Critical couplings of the well 1/(1 + r)⁶, from Birman–Schwinger traces

In the continuum in three dimensions, H = −∇² − g v(r) (ħ = 1, mass ½), with v(r) = 1/(1 + r)⁶. Bound states with ℓ = 0 appear at couplings g₁ < g₂ < …. Bound the first two from the sums Tₙ = Σⱼ gⱼ⁻ⁿ, then repeat for v multiplied by 1/(1 + r)² and for v multiplied by r/(1 + r).

Bounds are rounded outwards (lower ones down, upper ones up). Percentages come from the printed numbers.

At zero energy the reduced radial function obeys f″ = −g v f. Starting from f(∞) = 1, it is regular when the Jost function D(g), its value at r = 0, vanishes. With y = 1 + r and f = Σ(−g)ⁿfₙ, f₀ = 1, the step from v fₙ to fₙ₊₁ turns y^(−p) into y^(2−p)/((p − 1)(p − 2)). With D = Σ(−g)ⁿdₙ:

v f₀ = 1/y⁶
f₁ = 1/(20y⁴)
d₁ = 1/20 = 0.05
v f₁ = 1/(20y¹⁰)
f₂ = 1/(1440y⁸)
d₂ = 1/1440 ≈ 0.0006944444
v f₂ = 1/(1440y¹⁴)
f₃ = 1/(224640y¹²)
d₃ = 1/224640 ≈ 4.451567×10⁻⁶
v f₃ = 1/(224640y¹⁸)
f₄ = 1/(61102080y¹⁶)
d₄ = 1/61102080 ≈ 1.636605×10⁻⁸
d₅ = 1/25662873600, d₆ = 1/15397724160000

Decimals are shown rounded, and later steps use unrounded values. D is the determinant Π(1 − g/gⱼ) of a positive kernel, so T₁ = d₁, T₂ = d₁T₁ − 2d₂, and so on by Newton's identities:

T₂ = 1/400 − 1/720 = 1/900 ≈ 0.001111111
T₃ = 1/18000 − 1/28800 + 1/74880 = 1/29250 ≈ 0.00003418803
T₄ = 1/585000 − 1/1296000 + 1/4492800 − 1/15275520 = 49/44752500 ≈ 1.094911×10⁻⁶
T₅ ≈ 3.532657×10⁻⁸, T₆ ≈ 1.141538×10⁻⁹

Positivity means Tₙ^(−1/n) < g₁ < Tₙ₋₁/Tₙ. By Bonferroni's inequalities, the first zero of D cut off at order n is a lower bound for odd n and an upper one for even n. A validated node count gives 30.933346 < g₁ < 30.933347, and brackets give each printed bound's relative error, from the middle of that interval.

n | Tₙ^(−1/n) | Tₙ₋₁/Tₙ | zero at order n
1 | 20.0 (35%) | none | 20.0 (35%)
2 | 30.00 (3.0%) | 45.0 (45%) | none
3 | 30.81 (0.40%) | 32.5 (5.1%) | 30.23 (2.3%)
4 | 30.914 (0.063%) | 31.23 (0.96%) | 30.993 (0.19%)
5 | 30.9299 (0.011%) | 30.994 (0.20%) | 30.9303 (0.0098%)
6 | 30.93273 (0.0020%) | 30.947 (0.044%) | 30.93347 (0.00040%)

Four traces also define a 2×2 Ritz problem, (T₁ − gT₂)(T₃ − gT₄) = (T₂ − gT₃)², or g² − 351g + 9945 = 0. Its roots G₁ ≈ 31.087 and G₂ ≈ 319.91 give g₁ ≤ 31.09, 1.9 times closer than T₃/T₄, and g₂ ≤ 320. Taking G₂⁻⁴ ≈ 9.55×10⁻¹¹ out of T₄ raises that trace's bound from 30.91400 to g₁ ≥ 30.91468, which removes 3.5% of its error. Taking G₁⁻² ≈ 0.0010348 out of T₂ gives g₂ ≥ 114, which is 18% below the node count's g₂ ≈ 139.53.

For v multiplied by 1/(1 + r)²:
v f₀ = 1/y⁸
f₁ = 1/(42y⁶)
d₁ = 1/42 ≈ 0.02380952
v f₁ = 1/(42y¹⁴)
f₂ = 1/(6552y¹²)
d₂ = 1/6552 ≈ 0.0001526252
v f₂ = 1/(6552y²⁰)
f₃ = 1/(2240784y¹⁸)
d₃ = 1/2240784 ≈ 4.462724×10⁻⁷
d₄ = 1/1344470400
T₂ = 1/1764 − 1/3276 = 1/3822 ≈ 0.0002616431
T₃ = 1/160524 − 1/275184 + 1/746928 = 1/254163 ≈ 3.934483×10⁻⁶
T₄ = 1/10674846 − 1/25041744 + 1/94112928 − 1/336117600 = 71/1156441650 ≈ 6.139523×10⁻⁸
Then g² − 741g + 43225 = 0, so 63.529 ≤ g₁ ≤ 63.84 and, from T₂, 248 ≤ g₂ ≤ 678.

For v multiplied by r/(1 + r):
v f₀ = 1/y⁶ − 1/y⁷
f₁ = 1/(20y⁴) − 1/(30y⁵)
d₁ = 1/20 − 1/30 = 1/60 ≈ 0.01666667
v f₁ = 1/(20y¹⁰) − 1/(12y¹¹) + 1/(30y¹²)
f₂ = 1/(1440y⁸) − 1/(1080y⁹) + 1/(3300y¹⁰)
d₂ = 1/1440 − 1/1080 + 1/3300 = 17/237600 ≈ 0.00007154882
v f₂ = 1/(1440y¹⁴) − 7/(4320y¹⁵) + 73/(59400y¹⁶) − 1/(3300y¹⁷)
f₃ = 1/(224640y¹²) − 1/(112320y¹³) + 73/(12474000y¹⁴) − 1/(792000y¹⁵)
d₃ = 1/224640 − 1/112320 + 73/12474000 − 1/792000 = 179/1297296000 ≈ 1.379793×10⁻⁷
d₄ = 499/3315375360000
T₂ = 1/3600 − 17/118800 = 1/7425 ≈ 0.0001346801
T₃ = 1/445500 − 17/14256000 + 179/432432000 = 317/216216000 ≈ 1.466126×10⁻⁶
T₄ = 317/12972960000 − 17/1764180000 + 179/77837760000 − 499/828843840000 ≈ 1.649685×10⁻⁸
Then g² − 1072.207g + 87126.42 = 0, so 88.238 ≤ g₁ ≤ 88.58 and, from T₂, 372 ≤ g₂ ≤ 984.

In these two cases node counts give g₁ ≈ 63.561 and 88.272, and g₂ ≈ 300.52 and 446.19, so g₂/g₁ goes from 4.51 to 4.73 and 5.05. Bargmann's 1/T₁ now falls short of g₁ by 34% and 32%, and T₂^(−1/2) by 2.7% and 2.4%.